Free energy of the three-state Potts antiferromagnet on the star (3.12.12) lattice with two types of bond

The infinite star (3.12.12) lattice has sites A to F in each cell (x,y). With a bare letter meaning cell 0, the bonds of type 1 are the translates of A–B, A–C, A–F(0,−1), B–C, B–E(−1,0) and C–D; those of type 2 are the translates of D–E, D–F and E–F. Each site has one of the colours a, b, c, and δᵢⱼ is 1 for equal colours and 0 otherwise. The Boltzmann weight has a factor (1/3)^δᵢⱼ for each bond of type 1 and (1/4)^δᵢⱼ for each bond of type 2. Z sums these weights on a box of N sites with free boundaries. Bound p = lim (ln Z)/N, which is −βf per site.

Bounds are rounded outwards (lower ones down, upper ones up). Gaps and percentages come from the printed numbers.

The best product state found is uniform. By Gibbs–Bogoliubov, p is at least any state's entropy plus its mean log weight, here ln 3 + (1/3) ln(1/3) + (1/6) ln(1/4), so p ≥ 0.5013.

Order the sites by y, then x, then letter, and write the weight as a product of one factor W per site, which depends on that site and on a few earlier ones, its shield. Summing over the last site turns its W into a number R(shield), and so on backwards, so each site multiplies Z by between min R and max R. Moving a positive factor from some sites in one W to their translates in another leaves p unchanged, and can make R more even. Each site is numbered 0, and its shield 1, 2, … is the first k of its list, but always includes those before the semicolon, with which it interacts.
A: F(0,−1); E(−1,0), F(1,−1), F(−1,0), F(2,−1), F(−2,0)
B: A, E(−1,0); F(1,−1), F(−1,0), F(2,−1), F(−2,0)
C: B, A; F(1,−1), F(−1,0), F(2,−1), F(−2,0)
D: C; F(1,−1), F(−1,0), F(2,−1), F(−2,0), F(3,−1)
E: D; F(1,−1), F(2,−1), F(−1,0), F(3,−1), F(−2,0)
F: E, D; F(−1,0), F(2,−1), F(−2,0), F(1,−1)
Shield states are listed up to permuting the colours.

With nothing moved, only the sites that interact with site 0 matter.
A: W = (1/3)^δ₀₁, and R = 1/3 + 2 = 7/3 always.
B: W = (1/3)^(δ₀₁ + δ₀₂), so R(aa) = 1/9 + 2 = 19/9, R(ab) = 2×1/3 + 1 = 5/3.
C: W = (1/3)^(δ₀₁ + δ₀₂), so R(aa) = 1/9 + 2 = 19/9, R(ab) = 2×1/3 + 1 = 5/3.
D: W = (1/3)^δ₀₁, and R = 1/3 + 2 = 7/3 always.
E: W = (1/4)^δ₀₁, and R = 1/4 + 2 = 9/4 always.
F: W = (1/4)^(δ₀₁ + δ₀₂), so R(aa) = 1/16 + 2 = 33/16, R(ab) = 2×1/4 + 1 = 3/2.
Hence 7/3 × 5/3 × 5/3 × 7/3 × 9/4 × 3/2 ≤ e^(6p) ≤ 7/3 × 19/9 × 19/9 × 7/3 × 9/4 × 33/16, and 0.655 ≤ p ≤ 0.788.

At k = 1, move factors from 1,2 of C to 0,1 of B and 1,2 of F to 0,1 of E.
A: W = (1/3)^δ₀₁, and R = 1/3 + 2 = 7/3 always.
B: W = (1/3)^(δ₀₁ + δ₀₂) · (5/4)^δ₀₁, so R(aa) = 5/36 + 2 = 77/36, R(ab) = 5/12 + 1/3 + 1 = 7/4.
C: W = (1/3)^(δ₀₁ + δ₀₂) · (4/5)^δ₁₂, so R(aa) = 4/45 + 2×4/5 = 76/45, R(ab) = 2×1/3 + 1 = 5/3.
D: W = (1/3)^δ₀₁, and R = 1/3 + 2 = 7/3 always.
E: W = (1/4)^δ₀₁ · (11/8)^δ₀₁, and R = 11/32 + 2 = 75/32 always.
F: W = (1/4)^(δ₀₁ + δ₀₂) · (8/11)^δ₁₂, and R = 1/22 + 2×8/11 = 3/2 always.
Hence 7/3 × 7/4 × 5/3 × 7/3 × 75/32 × 3/2 ≤ e^(6p) ≤ 7/3 × 77/36 × 76/45 × 7/3 × 75/32 × 3/2, and 0.670 ≤ p ≤ 0.707.

At k = 2, move factors from 1,2 of A to 2,0 of E; 1,2 of B to 0,2 of A; 1,2 of C to 0,1 of B; 1,2 of E to 0,2 of D and 1,2 of F to 0,1 of E.
A: W = (1/3)^δ₀₁ · (35/33)^δ₁₂ · (39/32)^δ₀₂, and R = 455/1056 + 2×35/33 = 245/96 always.
B: W = (1/3)^(δ₀₁ + δ₀₂) · (32/39)^δ₁₂ · (19/15)^δ₀₁, so R(aa) = 0.115480 + 2×0.820513 ≈ 1.75651, R(ab) = 0.422222 + 0.333333 + 1 ≈ 1.75556.
C: W = (1/3)^(δ₀₁ + δ₀₂) · (15/19)^δ₁₂, and R = 5/57 + 2×15/19 = 5/3 always.
D: W = (1/3)^δ₀₁ · (61/60)^δ₀₂, so R(aa) = 61/180 + 2 = 421/180, R(ab) = 1/3 + 61/60 + 1 = 47/20.
E: W = (1/4)^δ₀₁ · (33/35)^δ₀₂ · (60/61)^δ₁₂ · (11/8)^δ₀₁, so R(aa) = 0.31879 + 2×0.98361 = 2.28601, R(ab) = 0.34375 + 0.94286 + 1 = 2.28661.
F: W = (1/4)^(δ₀₁ + δ₀₂) · (8/11)^δ₁₂, and R = 1/22 + 2×8/11 = 3/2 always.
Hence, rounding outwards, 245/96 × 1.75555 × 5/3 × 421/180 × 2.28600 × 3/2 ≤ e^(6p) ≤ 245/96 × 1.75651 × 5/3 × 47/20 × 2.28661 × 3/2, and 0.68207 ≤ p ≤ 0.68301.

Next, arbitrary moved factors are optimized for each side separately, the lower one by a local search. The upper bound is then the Markov entropy decomposition, which replaces the entropy per site by that of a site given its shield. Gaps are relative to Δ = p − 0.5014, the gain over uniformly random states, which is 0.181 at the midpoint of the best bounds.
k | shield states | p ≥ | p ≤ | gap/Δ | time
1 | 9 | 0.670 | 0.704 | 19% | 0.09 s
2 | 12 | 0.68214 | 0.68293 | 0.44% | 0.09 s
3 | 30 | 0.682649 | 0.682685 | 0.020% | 0.1 s
4 | 84 | 0.6826653 | 0.6826699 | 0.0025% | 0.1 s
5 | 246 | 0.68266809 | 0.68266850 | 0.00023% | 0.2 s
6 | 732 | 0.682668307 | 0.682668336 | 1.6×10⁻⁵% | 0.6 s

The Bethe approximation, 0.7035, lies 12% of Δ above the best upper bound. At k = 5, the upper bound is 0.788 with nothing moved, no better with one-site factors, 0.6827089 with pairs, 0.68266856 with triples and 0.68266850 with four-site factors, as with all factors.

The local distribution that attains the k = 6 upper bound has, uncertified, ⟨δᵢⱼ⟩ = 0.159 on type 1 and ⟨δᵢⱼ⟩ = 0.147 on type 2, against 0.333 and 0.333 in the product state. With the weight (1/4)^(δᵢⱼ) changed to w^(δᵢⱼ), the bounds on p are these.
w | product state ≥ | k = 5 ≥ | k = 5 ≤
1/10 | 0.351 | 0.63244771 | 0.63244855
1/6 | 0.433 | 0.65649084 | 0.65649145
1/5 | 0.464 | 0.66740644 | 0.66740696
1/4 | 0.501 | 0.68266809 | 0.68266850
1/3 | 0.549 | 0.70571709 | 0.70571738
2/5 | 0.579 | 0.72247282 | 0.72247304
3/5 | 0.647 | 0.76656746 | 0.76656755